Order of two Bloch levels at Γ in a square lattice with plane group p4gm

A particle in the infinite continuum has H = −∇² + V, with

V = 2.5 C₁ − 2 C₂
C₁ = cos 2x + cos 2y
C₂ = sin 4x sin y − sin x sin 4y

Lengths are in units of a/2π and energies of (2πħ/a)²/2m, for a square of side a. Reciprocal vectors G = (h, j) have integer entries, and |G|² = h² + j².

At Bloch vector k = (0, 0), sector A is even under (x, y) → (−x + π, y + π), and odd under (x + π, −y + π). Sector B is odd under (−x + π, y + π) and (−y + π, −x + π). Bound their lowest levels, E_A and E_B, and Δ = E_B − E_A.

Bounds are rounded outwards (lower ones down, upper ones up), and each term in a sum's upper bound is rounded up. Percentages and bounds on Δ come from the printed numbers.

Term by term V ≥ −(2.5×2 + 2×2) = −9, and subdividing the cell proves V ≥ v = −7.7.

Sector A has symmetrized waves of kinetic energy 1, 2, 4, …, of which seven are needed.

function | kinetic energy t | mean square
f₁ = sin x | 1 | 1/2
f₂ = sin x cos 2y | 5 | 1/4
f₃ = sin 3x | 9 | 1/2
f₄ = cos 3x sin y | 10 | 1/4
f₅ = sin 4y | 16 | 1/2
f₆ = cos 2x sin 4y | 20 | 1/4
f₇ = cos 5x sin y | 26 | 1/4

C₁f₁ = −(1/2) f₁ + f₂ + (1/2) f₃
C₂f₁ = (1/2) f₄ − (1/2) f₅ + (1/2) f₆ − (1/2) f₇
Vf₁ = −1.25 f₁ + 2.5 f₂ + 1.25 f₃ − f₄ + f₅ − f₆ + f₇

So f₁ has energy θ = 1 − 1.25 = −0.25, and squared couplings (after normalization) w₂ = 2.5²/2 = 3.125, w₃ = 1.25² = 1.5625, w₄ = 1²/2 = 0.5, w₅ = 1² = 1, w₆ = 1²/2 = 0.5 and w₇ = 1²/2 = 0.5. W = V − v is nonnegative with mean 6.45 in f₁, so Cauchy–Schwarz gives W ≥ |Wf₁⟩⟨Wf₁|/⟨f₁, Wf₁⟩ (Aronszajn). This rank-one term lifts the lowest level of −∇² + v from −6.7 to at least E, for any E between that and the next level, −5.7, at which Σ w/(t + v − E) ≤ 6.45²/(E + 6.7) − 6.45. At E = −5.71 the left side is 3.125/3.01 + 1.5625/7.01 + 0.5/8.01 + 1/14.01 + 0.5/18.01 + 0.5/24.01 ≤ 1.039 + 0.223 + 0.063 + 0.072 + 0.028 + 0.021 = 1.446 and the right is at least 35.572, so E_A ≥ −5.71. V averages −1.25 in f₂, so f₁ + u f₂ has energy (−0.25 + 2.5 u + 1.875 u²)/(1 + 0.5 u²), and u = −0.54 gives E_A ≤ −0.91.

Sector B starts at t = 1, 5, 9, …, of which six are needed.

function | t | mean square
g₁ = cos x + cos y | 1 | 1
g₂ = cos 2x cos y + cos x cos 2y | 5 | 1/2
g₃ = cos 3x + cos 3y | 9 | 1
g₄ = sin 3x sin y − sin x sin 3y | 10 | 1/2
g₅ = sin 4x sin 2y − sin 2x sin 4y | 20 | 1/2
g₆ = sin 5x sin y − sin x sin 5y | 26 | 1/2

C₁g₁ = (1/2) g₁ + g₂ + (1/2) g₃
C₂g₁ = (1/2) g₄ + (1/2) g₅ + (1/2) g₆
Vg₁ = 1.25 g₁ + 2.5 g₂ + 1.25 g₃ − g₄ − g₅ − g₆

Here θ = 1 + 1.25 = 2.25, and w₂ = 2.5²/2 = 3.125, w₃ = 1.25² = 1.5625, w₄ = 1²/2 = 0.5, w₅ = 1²/2 = 0.5 and w₆ = 1²/2 = 0.5. Now W has mean 8.95, and E = −2.97 lies between −6.7 and −2.7. The sum is 3.125/0.27 + 1.5625/4.27 + 0.5/5.27 + 0.5/15.27 + 0.5/21.27 ≤ 11.575 + 0.366 + 0.095 + 0.033 + 0.024 = 12.093, against 8.95²/3.73 − 8.95 ≥ 12.525, so E_B ≥ −2.97. V averages 1.25 in g₂, so g₁ + u g₂ has energy (2.25 + 2.5 u + 3.125 u²)/(1 + 0.5 u²), and u = −0.54 gives E_B ≤ 1.59.

So far −2.06 ≤ Δ ≤ 7.3, which leaves the order open. Now let P project on a sector's n functions of least kinetic energy, listed above or not. Ritz's upper bound ignores the rest. Schur's lower bound keeps the couplings to them, but lowers V to −7.7 among them. Aronszajn's lowers W = V + 7.7 ≥ 0 to WP(PWP)⁻¹PW, and also bounds the second level, which Temple's inequality needs.

sector | n | Ritz (upper) | Schur | Aronszajn | Temple | (upper − best lower)/splitting | time
A | 1 | −0.25 | −5.71 | −5.71 | no bound | 213% | 3 ms
A | 3 | −0.25 | −3.82 | −3.31 | no bound | 120% | 2 ms
A | 7 | −1.07 | −1.61 | −1.52 | −3.45 | 18% | 4 ms
A | 17 | −1.307 | −1.366 | −1.363 | −1.758 | 2.2% | 4 ms
A | 40 | −1.35298 | −1.35335 | −1.35334 | −1.35993 | 0.014% | 7 ms
A | 89 | −1.35330566 | −1.35330586 | −1.35330586 | −1.35331361 | 7.8×10⁻⁶% | 16 ms
B | 1 | 2.25 | −3.32 | −2.97 | no bound | 204% | 3 ms
B | 3 | 1.41 | 0.71 | 0.78 | −0.61 | 25% | 3 ms
B | 7 | 1.233 | 1.196 | 1.197 | 1.107 | 1.4% | 3 ms
B | 16 | 1.2062 | 1.2049 | 1.2050 | 1.1970 | 0.047% | 4 ms
B | 36 | 1.20513124 | 1.20513071 | 1.20513072 | 1.20512129 | 2.0×10⁻⁵% | 6 ms

Hence 2.55843638 ≤ Δ ≤ 2.55843710, and A is lower. Among all the levels at this k (uncertified), E_A is shared by bands 2 and 3 and E_B is band 5.

First-order perturbation theory gives Δ = 2.5. Second order gives −0.25 − 3.125/4 − 1.5625/8 − 0.5/9 − 1/15 − 0.5/19 − 0.5/25 ≈ −1.395 for A, which is provably too low, by about 1.6% of |Δ|. For B it gives 2.25 − 3.125/4 − 1.5625/8 − 0.5/9 − 0.5/19 − 0.5/25 ≈ 1.172, which is provably too low, by about 1.3% of |Δ|.

Against E_A ≈ −1.353, at n = 7 the Ritz value, −1.077, is 0.276 too high and the Schur bound, −1.601, is 0.248 too low. The omitted part of the state has mean kinetic energy 14 and mean potential −2.4 (uncertified), where the bound assumes −7.7. Giving every omitted function the least of their kinetic energies, 10, makes the Schur bound −2.080, which multiplies its error by 2.9. Using the floor −9 instead makes the Schur bound −1.767, which multiplies its error by 1.7.